Two unequal rooms joined by two doors

The hard box 0 < x < 16, 0 < y < 11 has a thin hard wall at x = 9, open for 1 < y < 4 and 6 < y < 10. Bound the lowest levels of the continuum −∇².

Bounds, including those on the lowest level's shift, are rounded outwards (lower ones down, upper ones up). Gaps, percentages and the shift come from the printed numbers.

Without the wall, the first levels are 377π²/30976 = 0.1201 and 185π²/7744 = 0.2358. With the doors shut, the first is 202π²/9801 = 0.20341. At energy E, the mode sin qy with q = mπ/11 has κ = √(q² − E), and with unit value at the wall and zero at both ends, its slope drops there by D = κ(coth 9κ + coth 7κ).

Weinstein's method lowers the levels by relaxing ψ = 0 on the wall to the single condition ∫gψ dy = 0. Take g = 1 on (0, 0.75), 5 on (0.75, 1), 9 on (4, 4.25), 4 on (4.25, 5.75), 12 on (5.75, 6), 6 on (10, 10.25) and 1 on (10.25, 11), so that G = ∫g sin qy dy = [1 + 4 cos(3q/4) − 5 cos(q) + 9 cos(4q) − 5 cos(17q/4) + 8 cos(23q/4) − 12 cos(6q) + 6 cos(10q) − 5 cos(41q/4) − cos(11q)]/q. At E = 0.184:

m | κ | D | G | G²/D ≤
1 | 0.32005i | −1.451 | 11.794 | −95.86
2 | 0.3772 | 0.7591 | 2.4719 | 8.05
3 | 0.7417 | 1.483 | −6.454 | 28.09
4 | 1.059 | 2.118 | −4.071 | 7.83
5 | 1.362 | 2.724 | 8.751 | 28.12
6 | 1.659 | 3.318 | 2.933 | 2.60
7 | 1.9526 | 3.905 | 1.334 | 0.46
8 | 2.244 | 4.488 | −1.140 | 0.29
9 | 2.5343 | 5.069 | 3.615 | 2.58
10 | 2.8236 | 5.647 | −1.949 | 0.68

The later terms add at most 15.15, for a total of at most −2.01. A negative total means that the constraint removes the one level below E, so λ₁ ≥ 0.184. From above, let ψ solve −∇²ψ = Eψ in each room. Across the doors it is piecewise linear, with 0 at the ends and 2 at 1.5, 4 at 2.5, 3 at 3.5, 5 at 6.5, 6 at 8 and 3 at 9.5. Its transform is F = [−4 sin(q) + 2 sin(3q/2) + 3 sin(5q/2) + 5 sin(7q/2) − 6 sin(4q) − 10 sin(6q) + 28/3 sin(13q/2) + 8/3 sin(8q) + 4 sin(19q/2) − 6 sin(10q)]/q². At E = 0.187:

m | κ | D | F | F²D ≤
1 | 0.3247i | −1.732 | 17.907 | −555.3
2 | 0.3732 | 0.7513 | −7.096 | 37.9
3 | 0.7397 | 1.4794 | 10.2863 | 156.6
4 | 1.0574 | 2.115 | 5.118 | 55.5
5 | 1.361 | 2.722 | −7.996 | 174.1
6 | 1.658 | 3.316 | −1.954 | 12.7
7 | 1.952 | 3.904 | −1.314 | 6.8
8 | 2.2435 | 4.487 | 0.044 | 0.1
9 | 2.534 | 5.068 | −1.563 | 12.4
10 | 2.823 | 5.646 | 1.552 | 13.6

The later terms add at most 81.0, for a total of at most −4.6. This has the sign of ∫|∇ψ|² − Eψ², so λ₁ ≤ 0.187. With several functions of each kind the sums become matrices, whose negative eigenvalues count the levels. The first row below starts afresh, with a constant g on each piece of wall and a single hat function in each door, and later rows subdivide these, most finely near the wall's tips.

functions g, ψ | λ₁ | λ₂ | λ₃ | λ₄ | λ₁'s gap/shift | time
3, 2 | 0.1821 to 0.1914 | 0.2552 to 0.2637 | 0.382 to 0.417 | 0.480 to 0.492 | 51% | 0.2 s
12, 10 | 0.1844 to 0.1862 | 0.2571 to 0.2586 | 0.4007 to 0.4049 | 0.4843 to 0.4860 | 9.9% | 0.2 s
22, 22 | 0.18496 to 0.18537 | 0.2575 to 0.2579 | 0.4020 to 0.4031 | 0.4848 to 0.4853 | 2.2% | 0.3 s
46, 44 | 0.185127 to 0.185167 | 0.2576 to 0.2578 | 0.4024 to 0.4026 | 0.4849 to 0.4851 | 0.22% | 0.7 s

The shift of λ₁ from the shut room is 0.01824 to 0.01829, and the table divides by the first. That is 22% of what removing the wall would give, with 64% of it open.